Delsarte–Yudin bounds for 33 pure states on ℂP³ with the frame potential (1 − r²)⁵

N = 33 pure states of a system with 4 levels act as classical particles. Unit vectors x and y have the distance r = √(1 − |⟨x,y⟩|²). The energy E sums (1 − r²)⁵ over all 528 pairs, and E₀ is its minimum.

Bounds are rounded outwards (lower ones down, upper ones up). Gaps come from the printed bounds, and shares of the gap are rounded so that they add up.

With t = |⟨x,y⟩|², a pair has f(t) = t⁵. The zonal polynomials of ℂP³ are P₁ = (4t − 1)/3, P₂ = (15t² − 10t + 1)/6, P₃ = (56t³ − 63t² + 18t − 1)/10, P₄ = (210t⁴ − 336t³ + 168t² − 28t + 1)/15, … By the addition theorem, each structure factor S_k = 1 + (2/33) Σ_pairs P_k(t) is a sum of squares. For h = Σ c_k P_k,
E = 544.5 c₀ − 16.5 h(1) + Σ_pairs (f − h) + 16.5 Σ_(k≥1) c_k S_k,
so E₀ ≥ 544.5 c₀ − 16.5 h(1) if h ≤ f and c₁, c₂, … ≥ 0.

Where should h touch f? The uniform moments are ⟨t^j⟩ = 1/4, 1/10, 1/20, … If S₁ to S_m vanished, a particle's 32 partners would have Σ t^j = 33⟨t^j⟩ − 1 = 29/4, 23/10, 13/20, … up to j = m. Rule m, the Gauss or Radau quadrature for these sums, puts w partners at each root t of a polynomial. As f's derivatives are nonnegative, its Hermite interpolant there is an h ≤ f. Each has c_k ≥ 0, and proves E₀ ≥ 16.5 Σ w f. The last column is the rule's own 1 + Σ w P_(m+1)(t), which no real configuration can make negative. All entries are calculated from the unrounded t and w.
m | polynomial | t (w) | f(t) | lower bound | S_(m+1)
1 | 128t − 29 | 0.227 (32) | 0.0005970 | 0.31 | −1.6
2 | t(145t − 46) | 0 (9.15), 0.317 (22.85) | 0, 0.003213 | 1.211 | 0.45
At m = 3, 255t² − 50t − 7 has a root outside (0, 1). Rule 2 has S₄ = 2.3, S₅ = 0.13, S₆ = 1.2, S₇ = 1.0, S₈ = 1.1, and nothing negative up to k = 14, so by duality those degrees add nothing.

For an explicit h of degree 2, round the nodes to 0, 0.3, 0.3 (doubled where h is tangent). Calculated unrounded and shown to 6 decimals, f's divided differences are
order 0: 0, 0.00243, 0.00243
order 1: 0.0081, 0.0405
order 2: 0.108
h = 0.0081t + 0.108t(t − 0.3)
= −0.0243t + 0.108t²
= 0.004725 + 0.035775 P₁ + 0.0432 P₂.
Here f − h = t(t − 0.3)² f⁽³⁾(ξ)/6 ≥ 0, h(1) = 0.0837 and E₀ ≥ 1.19.

The best of 1000 numerical descents has, numerically, 12 kinds of site, with t from 0 to 0.382. Its verified energy gives 1.211 ≤ E₀ ≤ 1.368. Relative to the upper bound, the gap is 77% at degree 1 and 11% at 2.

Of the remaining gap of 0.157, Σ (f − h) supplies 54.3% (all shares are uncertified, and from unrounded values). Here the trial's pairs are assigned to the relaxed optimum's nearest shell in t:
r | partners, relaxed | partners, trial | share of gap
0.826 | 22.9 | 22.36 | 34.8%
1.000 | 9.15 | 9.64 | 19.5%
The S_k supply 45.7%. Forbidding P_k at degree 2 adds the last column to the relative gap. A 0 means zero within the solvers' tolerance.
k | c_k | relaxed S_k | trial S_k | share of gap | loss
1 | 0.0411 | 0 | 0.048 | 20.7% | 89%
2 | 0.0511 | 0 | 0.046 | 25.0% | 66%

No slack term can exceed the gap, so a ground state has every r ≥ 0.52 (by interval bounds on the last f − h; the trial's least is 0.786) and S₁ ≤ 0.157/(16.5c₁) ≤ 0.24.